Temple–Kato bounds from the top down for a linear rotor in an axial field

(a) A linear rotor has H = L² + V with V = cos θ − (1/2) cos²θ, in units of its rotational constant. E₀ < E₁ < … are its levels with L_z = 2. Starting from a crude lower bound on E₂, enclose E₁ and then E₀.
(b) As in (a), with V = 2 cos θ − (1/2) cos²θ.
(c) As in (a), with V = 4 cos θ − (1/2) cos²θ.

Bounds are rounded outwards (lower ones down, upper ones up), and energy variances are rounded up. Gaps and percentages come from the rounded numbers as printed.

(a) Writing ψ = f(θ) sin²θ e^(2iϕ) turns H into −∇² + V on f, where ∇²f = f″ + 5f′ cot θ, with weight sin⁵θ, and V gains the constant 6. With c = cos θ ∈ [−1, 1] and the constant 6 included, V = −c²/2 + c + 6.

Without V, level n is n(n + 5). Since
  V − 9/2 = −c²/2 + c + 3/2 = (c + 1)(3/2 − c/2) ≥ 0
min–max gives E₂ ≥ 14 + 9/2 = 37/2.

Write η for a state's mean energy and σ² for its variance. For χ = 1/20 + c − 3c²/20, (H − 12)χ = 3c⁴/40 − 13c³/20 − 9c²/40 + c/20. Averaging over the normalized measure, ⟨cⁿ⁺²⟩/⟨cⁿ⟩ = (n + 1)/(n + 7) and odd moments vanish, so ⟨c²⟩ = 1/7, ⟨c⁴⟩ = 1/21, ⟨c⁶⟩ = 5/231 and ⟨c⁸⟩ = 5/429. Then
  ‖χ‖² = ⟨9c⁴/400 − 3c³/10 + 197c²/200 + c/10 + 1/400⟩ = 3/2800 + 197/1400 + 1/400 = 101/700
  (χ, (H − 12)χ) = ⟨−9c⁶/800 + 69c⁵/400 − 49c⁴/80 − 53c³/200 + 31c²/800 + c/400⟩ = −3/12320 − 7/240 + 31/5600 = −1103/46200
  ‖(H − 12)χ‖² = ⟨9c⁸/1600 − 39c⁷/400 + 311c⁶/800 + 3c⁵/10 − 23c⁴/1600 − 9c³/400 + c²/400⟩ = 3/45760 + 311/36960 − 23/33600 + 1/2800 = 1399/171600
so η₁ = 12 + (−1103/46200)/(101/700) = 78889/6666 and σ₁² = (1399/171600)/(101/700) − (1103/6666)² < 0.0292. As (H − E₁)(H − 37/2) ≥ 0, E₁ ≥ 78889/6666 − 0.0292/(37/2 − 78889/6666) > 11.8301.

Now E₁ ≥ 35/3 serves in Temple's inequality for the lowest level. For f = 1 − c/5, (H − 6)f = c³/10 − 7c²/10 − c/5. With the same moments,
  ‖f‖² = ⟨c²/25 − 2c/5 + 1⟩ = 1/175 + 1 = 176/175
  (f, (H − 6)f) = ⟨−c⁴/50 + 6c³/25 − 33c²/50 − c/5⟩ = −1/1050 − 33/350 = −2/21
  ‖(H − 6)f‖² = ⟨c⁶/100 − 7c⁵/50 + 9c⁴/20 + 7c³/25 + c²/25⟩ = 1/4620 + 3/140 + 1/175 = 158/5775
so η = 6 + (−2/21)/(176/175) = 1559/264 and σ² = (158/5775)/(176/175) − (25/264)² < 0.0183. Thus E₀ ≥ 1559/264 − 0.0183/(35/3 − 1559/264) > 5.9021.

Since E₀ ≤ 1559/264, also (H − 1559/264)(H − E₁) ≥ 0, and χ gives Kato's E₁ ≤ 78889/6666 + 0.0292/(78889/6666 − 1559/264) < 11.8395.

So 5.9021 ≤ E₀ ≤ 5.9054, a gap of 0.045% of the height above the bottom of the well (7.40). Numerically (uncertified) E₀ ≈ 5.90360. On the same scale the lower bound misses it by 0.020%, and the upper by 0.024%. The interval 11.8301 ≤ E₁ ≤ 11.8395, around the numerical 11.83331, is 0.16% of the numerical spacing.

(b) With c = cos θ ∈ [−1, 1] and the constant 6 included, V = −c²/2 + 2c + 6.

Without V, level n is n(n + 5). Since
  V − 7/2 = −c²/2 + 2c + 5/2 = (c + 1)(5/2 − c/2) ≥ 0
min–max gives E₂ ≥ 14 + 7/2 = 35/2.

For χ = 1/12 + c − c²/4, (H − 12)χ = c⁴/8 − c³ − c²/24 + c/6. Averaging over the normalized measure, ⟨cⁿ⁺²⟩/⟨cⁿ⟩ = (n + 1)/(n + 7) and odd moments vanish, so ⟨c²⟩ = 1/7, ⟨c⁴⟩ = 1/21, ⟨c⁶⟩ = 5/231 and ⟨c⁸⟩ = 5/429. Then
  ‖χ‖² = ⟨c⁴/16 − c³/2 + 23c²/24 + c/6 + 1/144⟩ = 1/336 + 23/168 + 1/144 = 37/252
  (χ, (H − 12)χ) = ⟨−c⁶/32 + 3c⁵/8 − 47c⁴/48 − c³/6 + 47c²/288 + c/72⟩ = −5/7392 − 47/1008 + 47/2016 = −19/792
  ‖(H − 12)χ‖² = ⟨c⁸/64 − c⁷/4 + 95c⁶/96 + c⁵/8 − 191c⁴/576 − c³/72 + c²/36⟩ = 5/27456 + 475/22176 − 191/12096 + 1/252 = 4229/432432
so η₁ = 12 + (−19/792)/(37/252) = 9635/814 and σ₁² = (4229/432432)/(37/252) − (133/814)² < 0.04. As (H − E₁)(H − 35/2) ≥ 0, E₁ ≥ 9635/814 − 0.04/(35/2 − 9635/814) > 11.8295.

Now E₁ ≥ 35/3 serves in Temple's inequality for the lowest level. For f = 1 − c/3, (H − 6)f = c³/6 − 7c²/6. With the same moments,
  ‖f‖² = ⟨c²/9 − 2c/3 + 1⟩ = 1/63 + 1 = 64/63
  (f, (H − 6)f) = ⟨−c⁴/18 + 5c³/9 − 7c²/6⟩ = −1/378 − 1/6 = −32/189
  ‖(H − 6)f‖² = ⟨c⁶/36 − 7c⁵/18 + 49c⁴/36⟩ = 5/8316 + 7/108 = 136/2079
so η = 6 + (−32/189)/(64/63) = 35/6 and σ² = (136/2079)/(64/63) − (1/6)² = 29/792. Thus E₀ ≥ 35/6 − (29/792)/(35/3 − 35/6) = 26921/4620 > 5.8270.

Since E₀ ≤ 35/6, also (H − 35/6)(H − E₁) ≥ 0, and χ gives Kato's E₁ ≤ 9635/814 + 0.04/(9635/814 − 35/6) < 11.8433.

So 5.8270 ≤ E₀ ≤ 5.8334, a gap of 0.077% of the height above the bottom of the well (8.33). Numerically (uncertified) E₀ ≈ 5.83067. On the same scale the lower bound misses it by 0.044%, and the upper by 0.033%. The interval 11.8295 ≤ E₁ ≤ 11.8433, around the numerical 11.83447, is 0.23% of the numerical spacing.

(c) With c = cos θ ∈ [−1, 1] and the constant 6 included, V = −c²/2 + 4c + 6.

Without V, level n is n(n + 5). Since
  V − 3/2 = −c²/2 + 4c + 9/2 = (c + 1)(9/2 − c/2) ≥ 0
min–max gives E₂ ≥ 14 + 3/2 = 31/2.

For χ = 1/6 + c − c²/2, (H − 12)χ = c⁴/4 − 5c³/2 − c²/12 + 2c/3. Averaging over the normalized measure, ⟨cⁿ⁺²⟩/⟨cⁿ⟩ = (n + 1)/(n + 7) and odd moments vanish, so ⟨c²⟩ = 1/7, ⟨c⁴⟩ = 1/21, ⟨c⁶⟩ = 5/231 and ⟨c⁸⟩ = 5/429. Then
  ‖χ‖² = ⟨c⁴/4 − c³ + 5c²/6 + c/3 + 1/36⟩ = 1/84 + 5/42 + 1/36 = 10/63
  (χ, (H − 12)χ) = ⟨−c⁶/8 + 3c⁵/2 − 29c⁴/12 − 5c³/6 + 47c²/72 + c/9⟩ = −5/1848 − 29/252 + 47/504 = −17/693
  ‖(H − 12)χ‖² = ⟨c⁸/16 − 5c⁷/4 + 149c⁶/24 + 3c⁵/4 − 479c⁴/144 − c³/9 + 4c²/9⟩ = 5/6864 + 745/5544 − 479/3024 + 4/63 = 2173/54054
so η₁ = 12 + (−17/693)/(10/63) = 1303/110 and σ₁² = (2173/54054)/(10/63) − (17/110)² < 0.23. As (H − E₁)(H − 31/2) ≥ 0, E₁ ≥ 1303/110 − 0.23/(31/2 − 1303/110) > 11.782.

Now E₁ ≥ 35/3 serves in Temple's inequality for the lowest level. For f = 1 − c/2, (H − 6)f = c³/4 − 5c²/2 + c. With the same moments,
  ‖f‖² = ⟨c²/4 − c + 1⟩ = 1/28 + 1 = 29/28
  (f, (H − 6)f) = ⟨−c⁴/8 + 3c³/2 − 3c² + c⟩ = −1/168 − 3/7 = −73/168
  ‖(H − 6)f‖² = ⟨c⁶/16 − 5c⁵/4 + 27c⁴/4 − 5c³ + c²⟩ = 5/3696 + 9/28 + 1/7 = 1721/3696
so η = 6 + (−73/168)/(29/28) = 971/174 and σ² = (1721/3696)/(29/28) − (73/174)² < 0.274. Thus E₀ ≥ 971/174 − 0.274/(35/3 − 971/174) > 5.535.

Since E₀ ≤ 971/174, also (H − 971/174)(H − E₁) ≥ 0, and χ gives Kato's E₁ ≤ 1303/110 + 0.23/(1303/110 − 971/174) < 11.883.

So 5.535 ≤ E₀ ≤ 5.581, a gap of 0.46% of the height above the bottom of the well (10.0). Numerically (uncertified) E₀ ≈ 5.5463. On the same scale the lower bound misses it by 0.11%, and the upper by 0.35%. The interval 11.782 ≤ E₁ ≤ 11.883, around the numerical 11.8327, is 1.6% of the numerical spacing.